Glauber dynamics of the hard-core gas on the kagome lattice

Every site of the kagome lattice (each site has 4 neighbours) has a particle (●) or none (○). A configuration's weight has a factor 0 per bond with both ends occupied and 1/5 per particle. At rate 1 each site is redrawn given the rest. Bound the generator's least nonzero decay rate Δ, for all large periodic systems whose sides are multiples of 6 cells.

All bounds and ranges are rounded outwards (lower limits down, upper ones up). The percentage width comes from the printed bounds.

Dobrushin's bound. A one-site difference between two coupled copies heals at rate 1. It spreads to a neighbour no faster than its influence, the total variation by which it changes that neighbour's law. So Δ ≥ 1 − Σ influence. Throughout, outside neighbours are treated as independent, even if shared or adjacent, which only adds cases. A site's law, as one neighbour (the partner) changes, with one row for each value of its odds:
other neighbours | odds ●:○ without the partner | P(●) if the partner is ●, ○ | influence
●●● | 0:1 | 0, 0 | 0
○○○ | 1:5 | 0, 1/6 | 1/6
Here 1 − (4·1/6) gives Δ ≥ 1/3.

Pairs. Minus the generator is a sum H of projectors hₓ = 1 − (conditional average over site x), which commute unless adjacent, so H² ≥ H + Σ{h,h′} over bonds. Also {h,h′} ≥ −c(h + h′), with c the two sites' maximal correlation given the rest. The largest distinct values:
their odds without each other | joint weights | c²
1:5, 1:5 | [[0,1], [1,5]] | 1²/(1·6·1·6) = 1/36
So the largest c equals the largest influence, and this gains nothing on Dobrushin.

Clusters. A semidefinite program shares the products in H² among the bonds and the connected sets of k sites, so that each set's Σb{h,h′} + Σah is ≥ 0 for every boundary. Then Δ ≥ 1 − Σa, summed over the sets that contain a site.
k | shapes | boundary cases | Δ ≥ (each a constant) | Δ ≥ (each a depends on the neighbours) | unknowns in the latter | seconds
2 | 1 | 2 | 0.333 | 0.333 | 1 | 0.01
3 | 2 | 10 | 0.666 | 0.666 | 7 | 0.02
4 | 2 | 22 | 0.671 | 0.671 | 14 | 0.06
5 | 4 | 69 | 0.685 | 0.685 | 35 | 0.1
Without the positive products of non-neighbours, k = 5 gives 0.666.

Upper bound. Δ ≤ ⟨H²⟩/⟨H⟩ for any test function. Take Σεₓuₓ, with u = 1, 0 on ●, ○ and ε having phases in multiples of π/3 whose differences have mean cosine −1/2 (averaging over the pattern's symmetric images gives every such bond that mean). With dₓ = hₓuₓ, the ratio is 1 + 2Σ_bonds Re(ε*ε′)⟨dd′⟩/Σ_sites |ε|²⟨d²⟩. Each average lies between its extremes over all boundary conditions of a surrounding patch:
patch | ⟨d²⟩ | ⟨dd′⟩ | Δ ≤
7 sites (0.01 s) | 0.077 to 0.125 | 0.0095 to 0.0199 | 0.848
10 sites (0.01 s) | 0.077 to 0.113 | 0.0095 to 0.0181 | 0.832
14 sites (0.02 s) | 0.0771 to 0.09 | 0.0095 to 0.0145 | 0.789
20 sites (0.5 s) | 0.0826 to 0.0892 | 0.0098 to 0.0116 | 0.781
Per cell, the last is 1 + (−6·0.0098)/(3·0.0892). So 0.685 ≤ Δ ≤ 0.781, a width of 12% of the upper bound.